Glauber dynamics of the Ising ferromagnet in a field on the dice lattice

Every site of the dice lattice (each hub site has 6 neighbours; each rim site has 3 neighbours) has a spin + or −. A configuration's weight has a factor 5/3 per bond with equal spins and 2 per +. At rate 1 each site is redrawn given the rest. Bound the generator's least nonzero decay rate Δ, for all large periodic systems whose sides are multiples of 6 cells.

All bounds and ranges are rounded outwards (lower limits down, upper ones up). The percentage width comes from the printed bounds.

Dobrushin's bound. A one-site difference between two coupled copies heals at rate 1. It spreads to a neighbour no faster than its influence, the total variation by which it changes that neighbour's law. So Δ ≥ 1 − Σ influence. Throughout, outside neighbours are treated as independent, even if shared or adjacent, which only adds cases. A site's law, as one neighbour (the partner) changes, with one row for each value of its odds:
other neighbours | odds +:− without the partner | P(+) if the partner is +, − | influence (decimals rounded up)
hub site:
+++++ | 6250:243 | 31250/31979, 1250/1331 | 0.0381
++++− | 250:27 | 1250/1331, 50/59 | 0.0917
+++−− | 10:3 | 50/59, 2/3 | 32/177
++−−− | 6:5 | 2/3, 18/43 | 32/129
+−−−− | 54:125 | 18/43, 162/787 | 0.2128
−−−−− | 486:3125 | 162/787, 1458/17083 | 0.1205
rim site:
++ | 50:9 | 250/277, 10/13 | 480/3601
+− | 2:1 | 10/13, 6/11 | 32/143
−− | 18:25 | 6/11, 54/179 | 480/1969
With the largest influences rounded up, weighting hub and rim sites 7:5 multiplies each term by the neighbour's weight over the site's, and 1 − max((30/7)·0.2438, (21/5)·32/129) is about −0.045, so it fails.

Pairs. Minus the generator is a sum H of projectors hₓ = 1 − (conditional average over site x), which commute unless adjacent, so H² ≥ H + Σ{h,h′} over bonds. Also {h,h′} ≥ −c(th + h′/t) for any t > 0, with c the two sites' maximal correlation given the rest. The largest distinct values:
their odds without each other | joint weights | c²
10:3, 2:1 | [[100,30], [18,15]] | 960²/(130·33·118·45) = 0.0405
10:3, 18:25 | [[300,250], [54,125]] | 24000²/(550·179·354·375) = 0.0441
6:5, 2:1 | [[60,18], [30,25]] | 960²/(78·55·90·43) = 0.0555
6:5, 18:25 | [[108,90], [54,125]] | 8640²/(198·179·162·215) = 0.0605
54:125, 2:1 | [[540,162], [750,625]] | 216000²/(702·1375·1290·787) = 0.0476
54:125, 18:25 | [[972,810], [1350,3125]] | 0.0519
So c ≤ 0.246. Then weighting hub and rim sites 7:5 multiplies each term by the neighbour's weight over the site's, and 1 − max((30/7)·0.246, (21/5)·0.246) is about −0.054, so it fails.

The coefficient of h may depend on the other sites, which h leaves alone. An exact check shows {h,h′} + ah + a′h′ ≥ 0 with these a, listed by the site's odds without its partner, for partner +, −:
hub site: 6250:243 → 0.145, −0.03; 250:27 → 0.18, −0.004; 10:3 → 0.219, 0.052; 6:5 → 0.238, 0.113; 54:125 → 0.21, 0.147; 486:3125 → 0.135, 0.145
rim site: 50:9 → 0.29, 0.101; 2:1 → 0.384, 0.207; 18:25 → 0.454, 0.29
Over its bonds, a site's a add up, for example, to −2·0.004 + 4·0.219 = 0.868 amid ++++−− (hub); 3·0.052 + 3·0.238 = 0.87 amid +++−−− (hub); 4·0.113 + 2·0.21 = 0.872 amid ++−−−− (hub); 5·0.147 + 0.135 = 0.87 amid +−−−−− (hub); 0.101 + 2·0.384 = 0.869 amid ++− (rim); 2·0.207 + 0.454 = 0.868 amid +−− (rim); 3·0.29 = 0.87 amid −−− (rim). The largest possible sum is 0.872, so Δ ≥ 0.128.

Clusters. A semidefinite program shares the products in H² among the bonds and the connected sets of k sites, so that each set's Σb{h,h′} + Σah is ≥ 0 for every boundary. Then Δ ≥ 1 − Σa, summed over the sets that contain a site.
k | shapes | boundary cases | Δ ≥ (each a constant) | Δ ≥ (each a depends on the neighbours) | unknowns in the latter | seconds
2 | 1 | 18 | fails (≈ −0.043) | 0.132 | 18 | 0.05
3 | 2 | 90 | 0.00152 | 0.179 | 61 | 0.3
4 | 4 | 339 | 0.0589 | 0.237 | 136 | 5
Without the positive products of non-neighbours, k = 4 gives 0.161.

Upper bound. Δ ≤ ⟨H²⟩/⟨H⟩ for any test function. Take Σεₓuₓ, with u = 1, −1 on +, − and ε of one sign, of size 3:2 on hub and rim sites. With dₓ = hₓuₓ, the ratio is 1 + 2Σ_bonds Re(ε*ε′)⟨dd′⟩/Σ_sites |ε|²⟨d²⟩. Each average lies between its extremes over all boundary conditions of a surrounding patch:
patch | ⟨d²⟩ hub | ⟨d²⟩ rim | ⟨dd′⟩ | Δ ≤
9 sites (0.04 s) | 0.205 to 0.68 | 0.396 to 0.815 | −0.157 to −0.028 | 0.841
14 sites (0.09 s) | 0.214 to 0.566 | 0.409 to 0.694 | −0.125 to −0.03 | 0.798
20 sites (2 s) | 0.219 to 0.408 | 0.417 to 0.56 | −0.0835 to −0.0322 | 0.716
Per cell, the last is 1 + (−72·0.0322)/(9·0.408 + 8·0.56). So 0.237 ≤ Δ ≤ 0.716, a width of 67% of the upper bound.